The saturation field of a Heisenberg magnet on an infinite decorated chain of three sites per cell

Site i has spin sᵢ and spin vector Sᵢ (ħ = 1). H is the sum of h over all shifts of the site numbers by multiples of 3. When −BΣᵢ Sᵢᶻ is added, the fully polarized state is a ground state exactly when B ≥ B*. Enclose B* for
  (a) h = S₁·S₂ + 3S₁·S₃ + 2S₂·S₃ + 3S₂·S₅ + 2S₃·S₄, with all spins 1/2
  (b) h = S₁·S₂ + S₁·S₃ + S₂·S₃ + S₂·S₅ + S₃·S₄, with spin 3/2 on sites 1 and 3; 1/2 on site 2
  (c) h = 3S₁·S₂ + 2S₁·S₃ + 2S₂·S₃ + 3S₂·S₅ + 4S₃·S₄, with all spins 1/2
  (d) h = 3S₁·S₂ + 3S₁·S₃ + 3S₂·S₃ + S₂·S₅ + 3S₃·S₄, with spin 1/2 on sites 1 and 3; 1 on site 2

Bounds are rounded outwards (lower ones down, upper ones up). Percentages come from the rounded numbers as printed.

(a) Put nᵢ = sᵢ − Sᵢᶻ ≥ 0 and let J be the couplings. Counted from the polarized state, the energy is Σ Jnᵢnⱼ + Σ (B − Σⱼ Jsⱼ)nᵢ plus the transverse exchange. With |A|² = A†A, that exchange is the cross part of W/2, where
  W = (1/4)|S₂⁺ + 4S₃⁺|² + 3|S₂⁺ + S₅⁺|² + (7/6)|S₃⁺ + S₄⁺|² + (5/12)|S₃⁺ + 2S₄⁺|² + (1/3)|3S₁⁺ + S₂⁺ + 3S₃⁺|² + translates.
The rest of W is Σ κᵢSᵢ⁻Sᵢ⁺, and Sᵢ⁻Sᵢ⁺ = nᵢ(2sᵢ + 1 − nᵢ) ≤ 2sᵢnᵢ. Both W and Σ Jnᵢnⱼ are nonnegative and can be dropped. So no number of flips lowers the energy once B ≥ Σⱼ Jsⱼ + κᵢsᵢ at every site:
site | Σⱼ Jsⱼ | κᵢ | field
1 | 3 | 7/6 + 5/3 + 3 = 35/6 | 71/12
2 | 9/2 | 1/4 + 3 + 3 + 1/3 = 79/12 | 187/24
3 | 7/2 | 4 + 7/6 + 5/12 + 3 = 103/12 | 187/24
So B* ≤ 187/24.

One magnon, made by Σ uᵢSᵢ⁻, lowers the energy if B < Σ Jsᵢsⱼ(uᵢ − uⱼ)²/Σ sᵢuᵢ². With u = (−1, 8, −2), changing sign from cell to cell,
  B* ≥ [(1/4)·9² + (3/4)·1² + (1/2)·10² + (3/4)·16² + (1/2)·3²]/[(1/2)·1² + (1/2)·8² + (1/2)·2²] = 535/69 ≥ 7.7536.

Hence 7.7536 ≤ B* ≤ 7.7917, a gap of 0.49% of the lower bound.

(b) Now
  W = |S₂⁺ + S₅⁺|² + |S₃⁺ + S₄⁺|² + |S₁⁺ + S₂⁺ + S₃⁺|² + translates.
It is enough that B reach these fields:
site | Σⱼ Jsⱼ | κᵢ | field
1 | 7/2 | 1 + 1 = 2 | 13/2
2 | 4 | 1 + 1 + 1 = 3 | 11/2
3 | 7/2 | 1 + 1 = 2 | 13/2
So B* ≤ 13/2.

With u = (1, 0, −1) in every cell,
  B* ≥ [(3/2)·1² + (9/2)·2²]/[3·1²] = 13/2 = 6.5. The bounds meet, so B* = 13/2 = 6.5.

(c) Now
  W = (1/45)|2S₁⁺ + S₂⁺|² + (4/9)|3S₁⁺ + S₂⁺|² + (7/45)|S₂⁺ + 4S₃⁺|² + 3|S₂⁺ + S₅⁺|² + (2/3)|3S₃⁺ + 2S₄⁺|² + (17/45)|S₁⁺ + S₂⁺ + 2S₃⁺|² + (28/45)|2S₁⁺ + S₂⁺ + S₃⁺|² + translates.
It is enough that B reach these fields:
site | Σⱼ Jsⱼ | κᵢ | field
1 | 9/2 | 4/45 + 4 + 8/3 + 17/45 + 112/45 = 433/45 | 419/45
2 | 11/2 | 1/45 + 4/9 + 7/45 + 3 + 3 + 17/45 + 28/45 = 343/45 | 419/45
3 | 4 | 112/45 + 6 + 68/45 + 28/45 = 478/45 | 419/45
So B* ≤ 419/45.

With u = (−3, 8, −2), changing sign from cell to cell,
  B* ≥ [(3/4)·11² + (1/2)·1² + (1/2)·10² + (3/4)·16² + 5²]/[(1/2)·3² + (1/2)·8² + (1/2)·2²] = 1433/154 ≥ 9.3051.

Hence 9.3051 ≤ B* ≤ 9.3112, a gap of 0.066% of the lower bound.

(d) Now
  W = (2/9)|2S₁⁺ + S₂⁺|² + (2/9)|S₂⁺ + 2S₃⁺|² + |S₂⁺ + S₅⁺|² + 3|S₃⁺ + S₄⁺|² + (1/3)|S₁⁺ + S₂⁺ + S₃⁺|² + (2/9)|2S₁⁺ + 2S₂⁺ + 3S₃⁺|² + (2/9)|3S₁⁺ + 2S₂⁺ + 2S₃⁺|² + translates.
It is enough that B reach these fields:
site | Σⱼ Jsⱼ | κᵢ | field
1 | 6 | 8/9 + 3 + 1/3 + 8/9 + 2 = 64/9 | 86/9
2 | 5 | 2/9 + 2/9 + 1 + 1 + 1/3 + 8/9 + 8/9 = 41/9 | 86/9
3 | 6 | 8/9 + 3 + 1/3 + 2 + 8/9 = 64/9 | 86/9
So B* ≤ 86/9.

With u = (−4, 5, −4), changing sign from cell to cell,
  B* ≥ [3·9² + 10² + (3/4)·8²]/[4² + 5²] = 391/41 ≥ 9.5365.

Hence 9.5365 ≤ B* ≤ 9.5556, a gap of 0.20% of the lower bound.